An organic radical with 7 nuclei, in a field

An electron spin 1/2 has H = 300 Sᶻ + Σ A S·I (model values, MHz) with 1 × ¹³C (I = 1/2, A = 40), 2 × ¹H (I = 1/2, A = 24) and 4 × ¹H (I = 1/2, A = 15). Bound the lowest energy E at M = Sᶻ + Σ Iᶻ = 0 and 1.

Bounds are rounded outwards (lower ones down, upper ones up), and the pieces' minima and the coefficients in Hψ/ψ are rounded down. Gains and percentages come from the printed bounds.

A star of bonds has no sign problem, so by Perron–Frobenius each group's total spin K is maximal in the lowest state, K = (1/2, 1, 2). Give each a piece A S·K + βSᶻ − μm, with m = Sᶻ + Kᶻ. These sum to H − μM if Σβ = 300 + 2μ, and then E ≥ μM + the sum of their minima. Their lower Breit–Rabi levels are −A/4 − μm − ½√(A²(K+½)² + 2Aβm + β²), or AK/2 ± β/2 − μm in the stretched states m = ±(K+½). With μ = 0, β = (129, 97, 74) gives E ≥ −77.530 − 63.082 − 54.278 = −194.89 at every M.

Barta's bound is E ≥ min Hψ/ψ for any ψ > 0, with the off-diagonal elements made negative. View a group as 2K qubits with n up, and take ψ = Π zⁿ. To the diagonal energy, flip-flops add −Σ|A|z(2K − n)/2 with the electron up, and −Σ|A|n/(2z) with it down.

M = 0. The basis state Sᶻ = −1/2, Kᶻ = (1/2, 1, −1) gives E ≤ −(300 + 40×1/2 + 24×1 − 15×1)/2 = −164.5. With μ = −8.2 the minima are:
  A = 40, β = 104.6, at m = 0: −10 − ½√(40² + 104.6²) ≥ −65.994
  A = 24, β = 76, at m = 1/2: −6 + 4.1 − ½√(36² + 1824 + 76²) ≥ −49.060
  A = 15, β = 103, at m = −1/2: −3.75 − 4.1 − ½√(37.5² − 1545 + 103²) ≥ −59.013
So E ≥ −65.994 − 49.060 − 59.013 = −174.067. With z = (5.99, 5.99, 5.99), Hψ/ψ is at least:
  electron up, Σn = 3: −330.26 + 139.8n₁ + 83.88n₂ + 52.425n₃, least at (0, 0, 3): −172.985
  electron down, Σn = 4: −113 − 23.339n₁ − 14.004n₂ − 8.753n₃, least at (1, 2, 1): −173.1
So E ≥ −173.1 by Barta. Diagonalizing 12 states certifies [−167.7502, −167.7501], with ⟨Kᶻ⟩ ≈ (0.48, 0.93, −0.93).

M = 1. The basis state Sᶻ = −1/2, Kᶻ = (1/2, 1, 0) gives E ≤ −(300 + 40×1/2 + 24×1)/2 = −172. With μ = −7.1 the minima are:
  A = 40, β = 105, at m = 0: −10 − ½√(40² + 105²) ≥ −66.181
  A = 24, β = 77, at m = 1/2: −6 + 3.55 − ½√(36² + 1848 + 77²) ≥ −50.077
  A = 15, β = 103.8, at m = −1/2: −3.75 − 3.55 − ½√(37.5² − 1557 + 103.8²) ≥ −58.836
So E ≥ −66.181 − 50.077 − 58.836 − 7.1 = −182.194. With z = (6.7, 7.8, 13), Hψ/ψ is at least:
  electron up, Σn = 4: −598.2 + 154n₁ + 105.6n₂ + 105n₃, least at (0, 0, 4): −178.2
  electron down, Σn = 5: −113 − 22.986n₁ − 13.539n₂ − 8.077n₃, least at (1, 2, 2): −179.218
So E ≥ −179.218 by Barta. Diagonalizing 11 states certifies [−175.3901, −175.3900], with ⟨Kᶻ⟩ ≈ (0.49, 0.95, 0.05).

Each bound's distance from the upper end of E's enclosure, relative to that end's gain below the basis state. The last two bounds optimize a log ψ that is quadratic in the n's:
M | gain | pieces | Barta | quadratic, lower | quadratic, upper
0 | 3.2501 | 194% | 165% | −168.45 (22%) | −167.7425 (0.23%)
1 | 3.39 | 201% | 113% | −175.69 (8.8%) | −175.3870 (0.088%)